A moment hierarchy for spins 5/2 on an 11-site fragment of the kagome lattice

All 11 sites have spin s = 5/2. H = Σ J Sᵢ·Sⱼ over 14 bonds:
J = 1 on 1–2, 1–7, 2–3, 2–7, 3–4, 3–8, 4–5, 4–8, 5–6, 5–9, 6–9, 8–10, 8–11, 10–11
It has 3.6×10⁸ states and 16 site symmetries. Enclose its ground-state energy E₀.

Bounds are rounded outwards (lower ones down, upper ones up). Gaps and percentages come from the printed bounds.

Luttinger–Tisza. As a matrix, J + diag(μ) ⪰ 0 for μ = 1 on {1,6,7,9,10,11} and 2 on {2,3,4,5,8}. Then H + ½Σ μSᵢ² is a sum of squares, and E₀ ≥ −½Σ μ s(s+1) = −½(6×1×8.75 + 5×2×8.75) ≥ −70.000. With s² instead, unentangled states have ⟨H⟩ ≥ −50.000.

Or split H into solvable pieces and their symmetry images, and add up the minima. S(A) sums the spins on the sites A:
  0.5 S(1,2,7)² ≥ 0.5×(1/2)×(3/2) = 0.375; likewise S(5,6,9)²
  0.5 S(3,4,8)² ≥ 0.5×(1/2)×(3/2) = 0.375
  0.5 S(8,10,11)² ≥ 0.5×(1/2)×(3/2) = 0.375
  S₂·S₃ ≥ −(5/2)×(5/2 + 1) = −8.75; likewise S₄·S₅
Subtract the squares' s(s+1) terms, 6×8.75 = 52.5. So E₀ ≥ 2×0.375 + 0.375 + 0.375 − 2×8.75 − 52.5 = −68.5. Luttinger–Tisza's optimum would make 0.5 S(1,2,7)² ≈ 0.00, below its minimum.

Matrix-product states of spin 3/2 keeping 10, 30, 100 and 122 multiplets (3 s) certify E₀ ≤ −60.708, −61.447, −61.472 and −61.472. From below, minimize ⟨H⟩ over moments that obey ⟨O†O⟩ ≥ 0 for O in a growing span of operators, and two commutator conditions that any ground state meets. Quadratics are Sᵢ·Sⱼ, Sᵢ×Sⱼ and the symmetric traceless tensors SᵢᵃSⱼᵇ (also with i = j). Gaps are relative to the best trial energy, −61.472:
  the identity and the 11 spins, which is Luttinger–Tisza with the best μ (18 moments, <0.1 s): E₀ ≥ −70.000, gap 14%
  + quadratics on the 14 bonds (133 moments, <0.1 s): E₀ ≥ −62.320, gap 1.4%
  + quadratics on 26 pairs within distance 2 (228 moments, <0.1 s): E₀ ≥ −62.038, gap 0.92%
  + quadratics on all 55 pairs (326 moments, 0.2 s): E₀ ≥ −62.020, gap 0.89%
  + ⟨[H, Sᵢ·Sⱼ×Sₖ]⟩ = 0 (326 moments, 0.1 s): E₀ ≥ −61.995, gap 0.85%
  + ⟨[O†, [H, O]]⟩ ≥ 0 (326 moments, 0.5 s): E₀ ≥ −61.950, gap 0.78%
  + Sᵢ(Sⱼ·Sₖ) and Sᵢ·Sⱼ×Sₖ on connected sites (792 moments, 0.7 s): E₀ ≥ −61.607, gap 0.22%
So −5.6007 ≤ E₀/11 ≤ −5.5883. Entanglement gains at least −50 + 61.472 = 11.472, and the enclosure's width, 0.135, is 1.2% of that.

The quadratics gain 7.98 in reaching −62.020. That bound falls to −62.811 (10% of the gain lost) without Sᵢ·Sⱼ, falls to −69.010 (88% of the gain lost) without Sᵢ×Sⱼ and barely changes without the tensors.

Uncertified mean ⟨Sᵢ·Sⱼ⟩ in the last relaxation (trial state in brackets), for 26 of the 55 pairs:
  distance 1: −3.28 (−3.18) on 4 pairs like 1–2, −5.57 (−5.75) on 2 pairs like 1–7, −7.11 (−7.14) on 2 pairs like 2–3, −4.34 (−3.86) on 3–4, −3.28 (−3.49) on 2 pairs like 3–8, −3.32 (−3.18) on 2 pairs like 8–10, −5.57 (−5.75) on 10–11
  distance 2: 2.48 (2.40) on 4 pairs like 1–3
  distance 3: −1.53 (−1.21) on 4 pairs like 1–4
  distance 4: 1.32 (1.03) on 4 pairs like 1–5
The pieces' gap of 11% arises as the trial state's unrounded correlations give 0.5 S(1,2,7)² ≈ 1.01 against 0.375, 0.5 S(3,4,8)² ≈ 2.3 against 0.375, 0.5 S(8,10,11)² ≈ 1.01 against 0.375 and S₂·S₃ ≈ −7.1 against −8.75.

With ⟨H⟩ at most the trial energy, quadratics and commutators certify that in any ground state ⟨Sᵢ·Sⱼ⟩, averaged over the 2 pairs like 8–10, is in [−4.73, −2.09], out of [−8.75, 6.25]. Likewise S(S+1) ≤ 14.5, so the total spin is at most 5/2.